The first electron miniband of a CdTe/CdMgTe superlattice with three layers in 8.5 nm

At zero in-plane momentum, an electron's envelope u(z) has H = −(d/dz) p (d/dz) + V, with p = (38.1/m) meV nm² for a relative mass m. These model layers repeat without end:

layer | material | d (nm) | V (meV) | m
1 | Cd0.7Mg0.3Te | 2 | 360 | 0.12
2 | CdTe | 4 | 0 | 0.1
3 | Cd0.9Mg0.1Te | 2.5 | 120 | 0.11

Enclose miniband 1 for all Bloch vectors, in meV.

All bounds are rounded outwards (lower ones down, upper ones up). Widths, gaps and percentages come from the printed bounds.

A free (Neumann) cut lets u jump, so it can only lower the levels. A hard (Dirichlet) one forces u = 0, and can only raise them. Neither leaves any dependence on the Bloch vector. Cutting all three interfaces leaves boxes with levels V + p(jπ/d)², from j = 0 if free and j = 1 if hard. Here p ≈ 317.50, 381.00, 346.364 and pπ²/d² ≈ 783.40, 235.02, 546.96. Rounded outwards, the free levels start 0, 120 and the hard ones 236, 667.

Each level is certified by a count. A layer's solution with end values u and w gives ⟨H − E⟩ = a(u² + w²) − 2buw, where q = √(|E − V|/p), a = pq cot qd and b = pq/sin qd (hyperbolic if E < V). Adding these forms gives an exact Schur complement, a cyclic matrix in which neighbouring interfaces couple by −b (the last by +b if u is antiperiodic). So the levels below E number Σ ⌊qd/π⌋, over layers with E > V, plus that matrix's negative pivots (Wittrick–Williams).

By Floquet theory the bottom of miniband 1 is the first periodic level. At E = 69.7, with p and q unrounded in the later columns:

layer | E − V | q | qd | a | b
1 | −290.3 | 0.9562 | 1.912 | 317.14 | 91.70
2 | 69.7 | 0.4277 | 1.711 | −22.97 | 164.57
3 | −50.3 | 0.3811 | 0.953 | 178.13 | 119.61

From the interface before layer 1, the diagonal is 495.27, 294.17, 155.16 and the corner entry −119.61. These rounded entries have pivots 495, 277, 0.50, of the same signs as the exact ones, so the count is 0 + 0 = 0 and the bottom is above 69.7.

The top of miniband 1 is the first antiperiodic level. At E = 78.9:

layer | E − V | q | qd | a | b
1 | −281.1 | 0.9409 | 1.882 | 312.94 | 93.16
2 | 78.9 | 0.4551 | 1.820 | −44.17 | 178.92
3 | −41.1 | 0.3445 | 0.861 | 171.21 | 122.79

From the interface before layer 1, the diagonal is 484.15, 268.77, 127.04 and the corner entry 122.79. These rounded entries have pivots 484, 251, −0.24, of the same signs as the exact ones, so the count is 0 + 1 = 1 and the top is below 78.9.

Bisecting on the same count gives the levels for each choice of cut:

cut at | bottom ≥ | top ≤ | excess over the last row's width | time
every interface | 0 | 236 | 2493% | –
middle of layer 1 only | 67.7 | 81.1 | 47% | 73 ms on average
middle of layer 2 only | 60 | 195 | 1384% | –
middle of layer 3 only | 57.9 | 93.8 | 295% | –
no cut | 69.77 | 78.87 | – | 71 ms

The free cut in layer 1 loses about 2.1 at the bottom. Adding γu² just after it and subtracting γu² just before it changes nothing in the uncut crystal, but makes the bound 69.23 at γ = 60, 69.77 at γ = 120 and 63.52 at γ = 240 meV nm. These γ are chosen from the uncut crystal's edge state, as about half, once and twice its p(du/dz)/u ≈ 121 there.

With no cut, the bottom is also at most 69.78 and the top at least 78.86, so the width lies in [9.08, 9.10]. Miniband 2 starts in [217.86, 217.87], so the gap above lies in [138.99, 139.01].